Enclosing the natural occupation numbers of phenylborane

Phenylborane, C₆H₇B, is the planar ring C(BH₂)–CH–CH–CH–CH–CH, numbered 1 to 6 in that order, with B7 on C1. The ring atoms lie on a circle in the yz plane, with z pointing from its centre to C1 and numbers increasing from +z towards +y, and outside bonds are radial (120° angles within substituents). Its bonds, and their symmetric copies, are C1–C2 = 1.41, C2–C3 = 1.40, C3–C4 = 1.40, C1–B7 = 1.54, B–H = 1.19 and C–H = 1.09 Å. Ĥ is the Coulomb Hamiltonian of 6 π electrons (42 more are frozen) in 7 orbitals: π₁² π₂² π₃² of Hartree–Fock (RHF) in cc-pVDZ, and the 4 virtual π combinations closest to the STO-3G space. Its rounded integrals define a finite-basis problem, not the continuum one. Energies are in mEh, with totals counted from E(RHF) = −255.979 Eh. The Fock levels are π₁ −502, π₂ −344 (34% on C1), π₃ −338 (26% each on C3 and C5), π₄ 153 (48% on B7), π₅ 237 (26% each on C2 and C6), π₆ 311 (39% on B7) and π₇ 476 (24% on C1). Percentages are uncertified weights of orbitals on atoms and, below, of vectors in excitations i → a of the RHF determinant (only the largest are listed).

ψ is the lowest of 260 ¹A₁ states (in C₂v), and n₁ ≥ … ≥ n₇ are the eigenvalues of its spin-summed one-electron density matrix. Given sharp floors L under its energy and β under the next level, bound them from the energies E and occupations of trial states φ: configuration interaction truncated by excitation rank. Bounds are rounded outwards. Widths are taken from the printed bounds; other table entries, intermediate steps and diagnostics use unrounded values.

As an exception, sums of occupations come from their rounded bounds. The margin (±) from Weyl's inequality is rounded up.

The second ¹A₁ level (82% π₂ → π₄), rounded down, is β = 248. A verified Cholesky factorization of Ĥ − β plus a rank-one term proves that only ψ lies below it (this step needs the whole matrix, and is not timed below). A converged Temple bound gives L ≈ −64.920. By Eckart, the angle between φ and ψ has sin²θ ≤ (E − L)/(β − L). Half of any orbital's occupation is a probability, sin²α, and no measurement separates two states by more than their angle, so α moves by at most θ. By min–max this holds for each n_k.

CISD lies 3.8139 above L, so θ ≤ arcsin √(3.8139/312.920) ≈ 0.1107. Its n₄ = 0.0636 has α = 0.1792, so ψ's lies between 2 sin²(0.1792 − θ) and 2 sin²(0.1792 + θ), in [0.009, 0.164]. Its n₃ = 1.9357 has α = 1.3906, so ψ's lies between 2 sin²(1.3906 − θ) and 2 sin²(1.3906 + θ), in [1.835, 1.991]. Weyl's inequality with the trace distance gives only n₄ = 0.0636 ± 0.221, which does not even prove it positive. The last column divides by the uncertified true n₄ = 0.0757.
φ | dimension | ms to find φ | E − L | θ ≤ | true θ (uncertified) | n₃ of φ | of ψ | n₄ of φ | of ψ | width/n₄
RHF | 1 | <0.1 | 64.9 | 0.473 | 0.30 | 2 | [1.585, 2] | 0 | [0, 0.415] | 5.5
CISD | 51 | 0.7 | 3.81 | 0.111 | 0.057 | 1.9357 | [1.835, 1.991] | 0.0636 | [0.009, 0.164] | 2.0
CISDT | 134 | 2 | 2.90 | 0.0965 | 0.048 | 1.9327 | [1.846, 1.985] | 0.0665 | [0.015, 0.153] | 1.8
CISDTQ | 222 | 4 | 0.0312 | 0.00999 | 0.0036 | 1.9237 | [1.915, 1.932] | 0.0756 | [0.068, 0.084] | 0.21
CISDTQ5 | 253 | 5 | 0.0273 | 0.00934 | 0.0033 | 1.9237 | [1.916, 1.931] | 0.0756 | [0.068, 0.083] | 0.20

With CISDTQ5's θ ≤ 0.00934:
occupation | φ's natural orbital | in φ | α | in ψ
n₁ | 100% π₁ | 1.9660 | 1.4400 | [1.9609, 1.9707]
n₂ | 100% π₂ | 1.9268 | 1.3783 | [1.919, 1.934]
n₃ | 100% π₃ | 1.9237 | 1.3742 | [1.916, 1.931]
n₄ | 100% π₅ | 0.0756 | 0.1957 | [0.068, 0.083]
n₅ | 65% π₄ | 0.0752 | 0.1952 | [0.068, 0.083]
n₆ | 83% π₇ | 0.0310 | 0.1249 | [0.0265, 0.0358]
n₇ | 53% π₆ | 0.0017 | 0.0288 | [0.0007, 0.0030]

The weak occupations, from n₄ on, add up to [0.163, 0.205], while 6 less the others gives [0.164, 0.205]. Between 0.02 and 1.98, a common rule for choosing active orbitals, lie n₁ to n₆, and provably no others. Lowering L by 0.1 would widen n₄ to [0.060, 0.092], by 1 to [0.038, 0.126] and by 10 to [0.0006, 0.2654].